Four neutrons in the 0f7/2 shell with a quadrupole force: bounds on the lowest I = 2 level

Four neutrons occupy one j = 7/2 orbit, a finite basis of 8 states. In MeV,
H = −n₀ − 0.47 n₂ + 0.33 n₄ + 0.33 n₆,
where n_J counts the pairs of angular momentum J = 0, 2, …, 6. The pair energies are those of a pure quadrupole–quadrupole attraction, rounded. Bound E, the lowest of the two levels with total spin I = 2.

Bounds are rounded outwards (lower ones down, upper ones up). Gaps and percentages come from the printed numbers.

⟨H⟩ depends only on the mean n_J ≥ 0, so minimizing it under any conditions that every state obeys bounds E from below. There are 4·3/2 = 6 pairs, so E ≥ 6·(−1) = −6. Written as a sum over pairs, I² fixes X = 6 n₂ + 20 n₄ + 42 n₆ at I(I + 1) + 4·2·j(j + 1) = 6 + 126 = 132. These sum rules give −1.82, at n₀ = 20/7 and n₆ = 22/7.

The square of the rank-k multipole operator (k = 2, …, 7) can't be negative. Recoupled into pairs, it is G_k = 4 + 2 Σ R_k(J) n_J ≥ 0, with R_k(J) = −8{7/2 7/2 J; 7/2 7/2 k} (a 6j symbol). With v particles unpaired (the seniority), the quasi-spin Casimir gives n₀ = (4 − v)(6 − v)/16. The levels divide into 1 with v = 2 and 1 with v = 4, so n₀ ≤ 1/2.

Of these 7 inequalities the minimum violates four. Each step imposes the violated one that raises the bound most. Bounds come from the unrounded minima.
1. G₃ = 4 − (462 n₀ + 22 n₂ − 202 n₄ + 238 n₆)/231 is −4.95 there. Imposing G₃ ≥ 0 gives E ≥ −0.87, at n₀ ≈ 0.454, n₂ = 143/51 and n₆ ≈ 2.74. In its place, n₀ ≤ 1/2 would give −0.89, G₇ (which was −1.7) would give −1.07 and G₅ (which was −2.5) would give −1.52.
Now all 7 hold. The linear program's multipliers give a certificate, in which no term after the first is negative in this sector. Using Σ n_J = 6,
H = −13/15 + (209/900) n₄ + (77/400) G₃ + (49/1800) (X − 132) ≥ −13/15.
Leaving out one group at a time, the linear program falls to −0.89 without the odd-rank G_k, and can spare seniority or the even-rank G_k.

Trial states in this sector bound E from above. The best I = 2 vector in 7 determinants (4 ms), with n_J ≈ 0.50, 1.83, 1.50, 2.17, gives E ≤ −0.1516. (The state of seniority 2 does as well, to two decimals.) (A state of greatest G₂ does as well, to two decimals.) The best vector's excess of 0.7184 MeV over −0.87 comes from the certificate's terms (multiplier times value in the unrounded state), led by (77/400)·1.90 for G₃ (51%) and (209/900)·1.50 for n₄ (48%). The other 1% is rounding.

For O of the form a†a†a† (T1) or a†a†a (T2), the three-body terms of O†O + OO† ≥ 0 cancel, which leaves 16 matrix conditions on the n_J, of size ≤ 4. Step 1 violates nine, above all T2 at rank 1/2. That one implies −16 n₀ + 3 n₂ + 38 n₄ − 15 n₆ ≥ 0, where step 1 has −40, and this cut alone gives −0.41. With all 16, a minimum (uncertified) has n_J ≈ 0.50, 1.83, 1.50, 2.17.
conditions | E ≥ | gap | time
sum rules | −1.82 | 169% | <1 ms
linear program | −0.87 | 73% | <1 ms
+ T1 | −0.1517 | 0.010% | 10 ms
+ T2 | −0.1517 | 0.010% | 30 ms
Gaps to the upper bound are shares of the 0.9895 MeV of binding below 0.8379, the mean energy of all states. So −0.1517 ≤ E ≤ −0.1516 MeV, with the lower bound from the T1 row, whose own certificate isn't printed.

Nearby spins have these numbers of levels, two lower bounds and upper bound.
I | levels | linear program | + T1, T2 | E ≤
0 | 1 | −0.69 | −0.69 | −0.68
2 | 2 | −0.87 | −0.16 | −0.15
4 | 2 | −0.49 | 0.01 | 0.12
5 | 1 | −0.16 | 0.36 | 1.07
6 | 1 | 0.29 | 0.64 | 0.65
8 | 1 | 1.06 | 1.59 | 1.60
The ground state lies at or below −0.68. Run on all 6 possible spins, the linear program leaves I = 0 or 2 for it, the least bound among the rest being −0.49 at I = 4. Adding T1 and T2 proves that I = 0, the least bound among the rest being −0.16 at I = 2.